Four protons and four neutrons in the 0f7/2 shell with a delta force: bounds on the lowest I = 6, T = 0 level

Four protons and four neutrons occupy one j = 7/2 orbit, a finite basis of 16 states, as in the simplest model of ⁴⁸Cr on a ⁴⁰Ca core. In MeV,
H = −2 n₀ − 0.52 n₁ − 0.48 n₂ − 0.25 n₃ − 0.23 n₄ − 0.23 n₅ − 0.12 n₆ − 0.41 n₇,
where n_J counts the pairs of angular momentum J = 0, …, 7 (isospin 1 for even J, 0 for odd). The pair energies are those of an attractive contact force whose spin-triplet strength is 0.5 times its singlet strength, scaled and rounded. Bound E, the lowest of the 17 levels with total spin I = 6 and isospin T = 0.

Bounds are rounded outwards (lower ones down, upper ones up), and the certificate's collected terms down. Gaps and percentages come from the printed numbers.

⟨H⟩ depends only on the mean n_J ≥ 0, so minimizing it under any conditions that every state obeys bounds E from below. There are 8·7/2 = 28 pairs, so E ≥ 28·(−2) = −56. Written as a sum over pairs, T² fixes Y = n₀ + n₂ + n₄ + n₆ at T(T + 1)/2 + 3·8·6/8 = 18. Likewise I² fixes X = 2 n₁ + 6 n₂ + 12 n₃ + 20 n₄ + 30 n₅ + 42 n₆ + 56 n₇ at I(I + 1) + 8·6·j(j + 1) = 42 + 756 = 798. These sum rules give −29.45, at n₀ = 37/3, n₆ = 17/3 and n₇ = 10.

The square of the rank-k multipole operator (k = 2, …, 7) can't be negative. Recoupled into pairs, it is G_k = 8 + 2 Σ R_k(J) n_J ≥ 0, with R_k(J) = −8(−1)^J{7/2 7/2 J; 7/2 7/2 k} (a 6j symbol). The isovector one (k ≥ 1) is G′_k = 24 + 2 (Σ_(J even) − 3 Σ_(J odd)) R_k(J) n_J ≥ 0. The SO(5) quasi-spin Casimir gives n₀ = [(8 − v)(14 − v)/4 + t(t + 1)]/8 at seniority v and reduced isospin t. State counting allows (v, t) = (2, 1), (4, 0), (6, 1) and (8, 0), with n₀ = 5/2, 5/4, 3/4 and 0, so n₀ ≤ 5/2.

Of these 14 inequalities the minimum violates eight. Each step imposes the violated one that raises the bound most. Only the closest runners-up are named, and bounds come from the unrounded minima.
1. Imposing n₀ ≤ 5/2 gives E ≥ −15.09, at n₀ = 5/2, n₂ = 413/36, n₆ = 145/36 and n₇ = 10. In its place, G₇ (which was −17) would give −20.11, G₅ (which was −18) would give −21.51 and G′₁ (which was −44) would give −22.12.
2. G′₁ = 24 − (126 n₀ − 354 n₁ + 102 n₂ − 234 n₃ + 46 n₄ − 18 n₅ − 42 n₆ + 294 n₇)/63 is −392/9 there. Imposing G′₁ ≥ 0 gives E ≥ −13.73, at n₀ = 5/2, n₁ ≈ 3.18, n₂ = 161/24, n₆ = 211/24 and n₇ ≈ 6.82. In its place, G₇ (which was −7.7) would give −13.97.
3. G₃ = 8 − (462 n₀ + 286 n₁ + 22 n₂ − 186 n₃ − 202 n₄ + 6 n₅ + 238 n₆ − 98 n₇)/231 is −7.7 there. Imposing G₃ ≥ 0 gives E ≥ −13.09, at n₀ = 5/2, n₁ ≈ 3.176, n₂ ≈ 3.164, n₄ ≈ 5.801, n₆ ≈ 6.536 and n₇ ≈ 6.824. In its place, G′₇ (which was −2.1) would give −13.52.
4. G′₂ = 24 + (210 n₀ − 510 n₁ + 98 n₂ − 30 n₃ − 70 n₄ + 330 n₅ − 70 n₆ − 294 n₇)/105 is −10.8 there. Imposing G′₂ ≥ 0 gives E ≥ −12.88, at n₀ = 5/2, n₁ ≈ 1.564, n₂ ≈ 4.737, n₃ ≈ 1.978, n₄ ≈ 3.226, n₆ ≈ 7.537 and n₇ ≈ 6.458. In its place, G₅ (which was −0.55) would give −13.06.
Now all 14 hold. For a certificate, subtract the conditions with rounded multipliers, collect terms, and give all 28 pairs the lowest coefficient:
H ≥ H − 1.276 (5/2 − n₀) − 0.05932 G′₁ − 0.09679 G₃ − 0.01949 G′₂ − 0.2074 (Y − 18) − 0.009614 (X − 798)
≥ 5.5494 − 0.6582 n₀ − 0.6581 n₁ − 0.6581 n₂ − 0.6581 n₃ − 0.6581 n₄ − 0.5942 n₅ − 0.6581 n₆ − 0.6581 n₇
≥ 5.5494 − 28·0.6582 ≥ −12.89. The unrounded certificate, which isn't printed, proves the stronger −12.88.
Leaving out one group at a time, the linear program falls to −13.92 without seniority, to −13.81 without the G′_k and to −13.51 without the odd-rank G_k, and can spare the even-rank G_k.

Trial states in this sector bound E from above. One of greatest G₂, with n_J ≈ 1.28, 1.21, 5.05, 1.73, 4.23, 1.86, 7.45, 5.20, gives E ≤ −10.46. The best I = 6, T = 0 vector in 197 determinants (10 ms), with n_J ≈ 2.45, 0.86, 2.83, 2.06, 4.71, 2.79, 8.01, 4.29, gives E ≤ −11.66. The best vector's excess of 1.23 MeV over −12.89 comes from the certificate's terms (multiplier times value in the unrounded state), led by 0.05932·9.66 for G′₁ (47%), 0.01949·15.0 for G′₂ (24%), 0.064·2.79 for n₅ (15%), 0.09679·1.03 for G₃ (8%) and 1.276·0.0487 for (5/2 − n₀) (5%). The other 1% is rounding and smaller terms.

For O of the form a†a†a† (T1) or a†a†a (T2), the three-body terms of O†O + OO† ≥ 0 cancel, which leaves 37 matrix conditions on the n_J, of size ≤ 8. Step 4 violates 19, above all T2 at rank 3/2 and isospin 1/2. That one implies −11 n₀ − 58 n₁ + 35 n₂ + 8 n₃ + 38 n₄ + 153 n₅ − 38 n₆ − 27 n₇ ≥ 0, where step 4 has −275, and this cut alone gives −12.75. With all 37, a minimum (uncertified) has n_J ≈ 2.50, 1.34, 3.55, 1.41, 4.60, 1.91, 7.36, 5.34.
conditions | E ≥ | gap | time
sum rules | −29.45 | 561% | <1 ms
linear program | −12.88 | 38% | 1 ms
+ T1 | −12.61 | 30% | 10 ms
+ T2 | −12.33 | 21% | 40 ms
Gaps to the upper bound are shares of the 3.17 MeV of binding below −8.49, the mean energy of all T = 0 states. So −12.33 ≤ E ≤ −11.66 MeV, with the lower bound from the T2 row, whose own certificate isn't printed.

For 8 nucleons and I = 6, each isospin has its own value of Y, and so its own two lower bounds and upper bound:
T | levels | linear program | + T1, T2 | E ≤
0 | 17 | −12.88 | −12.33 | −11.66
1 | 20 | −12.35 | −11.79 | −11.28
2 | 9 | −11.30 | −10.59 | −10.10
3 | 1 | −9.44 | −8.75 | −8.49
The best trial state has T = 0, but these figures don't exclude T = 1 as the lowest.